Lowest level of a quantum-well structure with 350 meV barriers

In this cross-section the outer rectangles reach to infinity. The inner columns are 6, 3 and 5 nm wide, and the inner rows, from the top, 6 and 6 nm high.

  1    2    3    4    5
  6   [7]  [8]  [9]  10
[11] [12]  13  [14] [15]
 16  [17]  18   19   20

Brackets mark the well material, with V = 0 and effective mass m = 0.067. Elsewhere V = 350 meV and m = 0.1. Bound the lowest level E of −∇·c∇ + V in the plane, where c = (38.1/m) meV·nm², and its binding energy below the continuum of the quantum wells. Then bound the probabilities of some well-occupied rectangles.

Bounds, including those on the binding energy and probabilities, are rounded outwards (lower ones down, upper ones up). Gaps, binding energies and the probabilities' ranges come from the printed bounds.

In meV and nm, c = 568.7 in the well and 381.0 outside. Motion along any one column or row costs at least that line's one-dimensional lowest level ε.

line | well widths | ε ≥
column 1, 6, 11, 16 | 6 nm | 67.4
column 2, 7, 12, 17 | unbounded | 0
column 3, 8, 13, 18 | 6 nm | 67.4
column 4, 9, 14, 19 | 12 nm | 24.5
column 5, 10, 15, 20 | 6 nm | 67.4
row 1, 2, 3, 4, 5 | no well | 350
row 6, 7, 8, 9, 10 | 14 nm | 19.1
row 11, 12, 13, 14, 15 | unbounded and unbounded | 0
row 16, 17, 18, 19, 20 | 6 nm | 67.4

The outermost lines put the continuum's edge between 67.402 and 67.403. With ε as the potential along the other axis, and the smaller c throughout, the adiabatic bound is E ≥ 28.5 by columns and 21.9 by rows. Hard walls around a 6 nm strip give E ≤ 568.7×π²/36 ≤ 156.0, too high to show binding.

Hersch's method gives each shared border its own number p, and adds p∫ψ² over that border to the energy on one side and −p∫ψ² on the other, which changes nothing in total. Each rectangle then separates into intervals with these Robin coefficients at their ends (c∂ψ/∂n + pψ = 0), and E is at least the lowest rectangle's level. The table gives each interval's two coefficients and its ground state, with rounded constants and coordinates measured within the rectangle, and adds up the exact levels, each rounded down.

rectangle | x ends: ground state | y ends: ground state | level ≥
1 | (open, −330): exp(0.866x) | (−60, open): exp(−0.157y) | 350 − 285.9 − 9.5 = 54.6
2 | (330, 0): cos(0.220(6−x)) | (−340, open): exp(−0.892y) | 350 + 18.4 − 303.5 = 64.9
3 | (0, 50): cos(0.196x) | (−340, open): exp(−0.892y) | 350 + 14.6 − 303.5 = 61.1
4 | (−50, 320): sin(0.119(5−x) + 0.14) | (−340, open): exp(−0.892y) | 350 + 5.4 − 303.5 = 51.9
5 | (−320, open): exp(−0.840x) | (−80, open): exp(−0.210y) | 350 − 268.8 − 16.8 = 64.4
6 | (open, −200): exp(0.525x) | (−270, 60): cosh(0.709(6−y) + 0.23) | 350 − 105.0 − 191.5 = 53.5
7 | (200, 40): sin(0.220x + 0.56) | (−10, 340): sin(0.194(6−y) + 0.31) | 27.5 + 21.4 = 48.9
8 | (−40, 40): exp(−0.0703x) | (150, 340): sin(0.303(6−y) + 0.47) | −2.9 + 52.2 = 49.3
9 | (−40, 250): sin(0.162(5−x) + 0.35) | (50, 340): sin(0.251(6−y) + 0.40) | 14.8 + 35.9 = 50.7
10 | (−250, open): exp(−0.656x) | (−220, 80): cosh(0.578(6−y) + 0.38) | 350 − 164.1 − 127.3 = 58.6
11 | (open, −70): exp(0.123x) | (260, 270): cos(0.322y − 0.96) | −8.7 + 58.9 = 50.2
12 | (70, 280): sin(0.256(6−x) + 0.48) | (70, 10): cos(0.141y − 0.72) | 37.3 + 11.2 = 48.5
13 | (−280, −190): cosh(0.793(3−x) − 0.74) | (10, −150): cosh(0.399y + 0.066) | 350 − 239.4 − 60.8 = 49.8
14 | (190, 70): cos(0.266x − 0.90) | (330, −50): sin(0.124y + 0.21) | 40.3 + 8.7 = 49.0
15 | (−70, open): exp(−0.123x) | (330, 220): sin(0.323y + 0.51) | −8.7 + 59.3 = 50.6
16 | (open, −210): exp(0.551x) | (open, −260): exp(0.682y) | 350 − 115.8 − 177.5 = 56.7
17 | (210, 330): sin(0.320(6−x) + 0.50) | (open, −70): exp(0.123y) | 58.3 − 8.7 = 49.6
18 | (−330, 20): cosh(0.874(3−x) + 0.060) | (open, −10): exp(0.0262y) | 350 − 291.3 − 0.3 = 58.4
19 | (−20, 20): exp(−0.0525x) | (open, −330): exp(0.866y) | 350 − 1.1 − 285.9 = 63.0
20 | (−20, open): exp(−0.0525x) | (open, −330): exp(0.866y) | 350 − 1.1 − 285.9 = 63.0

Hence E ≥ 48.5, set by rectangle 12. Subdividing tightens this. Each row below uses the optimal p on its grid for the lower bound, and Rayleigh–Ritz with piecewise biquadratic functions for the upper one. Those end in exponential tails.

parts per inner side | per open side | numbers p | lower | upper | gap/binding | time
1 | 1 | 31 | 49.72 | 60.01 | 75% | 10 ms
2 | 2 | 142 | 52.43 | 54.01 | 11% | 30 ms
4 | 4 | 604 | 53.24 | 53.64 | 2.9% | 90 ms
8 | 8 | 2488 | 53.50 | 53.61 | 0.80% | 0.5 s
16 | 17 | 10676 | 53.580 | 53.606 | 0.19% | 3.5 s

It binds by 13.796 to 13.823 meV (the table divides by the first), where the adiabatic bound allows 39.0 and the certificate 19.0.

Add a potential ±v where the ground state has probability P. As a trial state it gives E(±v) ≤ E ± vP, so with E ≤ 53.606, Hersch's lower bounds on E(+v) and E(−v) confine P.

place | v | E(+v) ≥ | E(−v) ≥ | proved range of P | best trial state
12 | 5 | 54.991 | 51.890 | 27.7% to 34.4% | 31.1%
7 | 5 | 54.387 | 52.530 | 15.6% to 21.6% | 18.5%
11 | 5 | 54.261 | 52.576 | 13.1% to 20.6% | 16.7%
17 | 5 | 53.996 | 52.883 | 7.8% to 14.5% | 11.0%
the barrier | 5 | 53.763 | 53.247 | 3.1% to 7.2% | 5.2%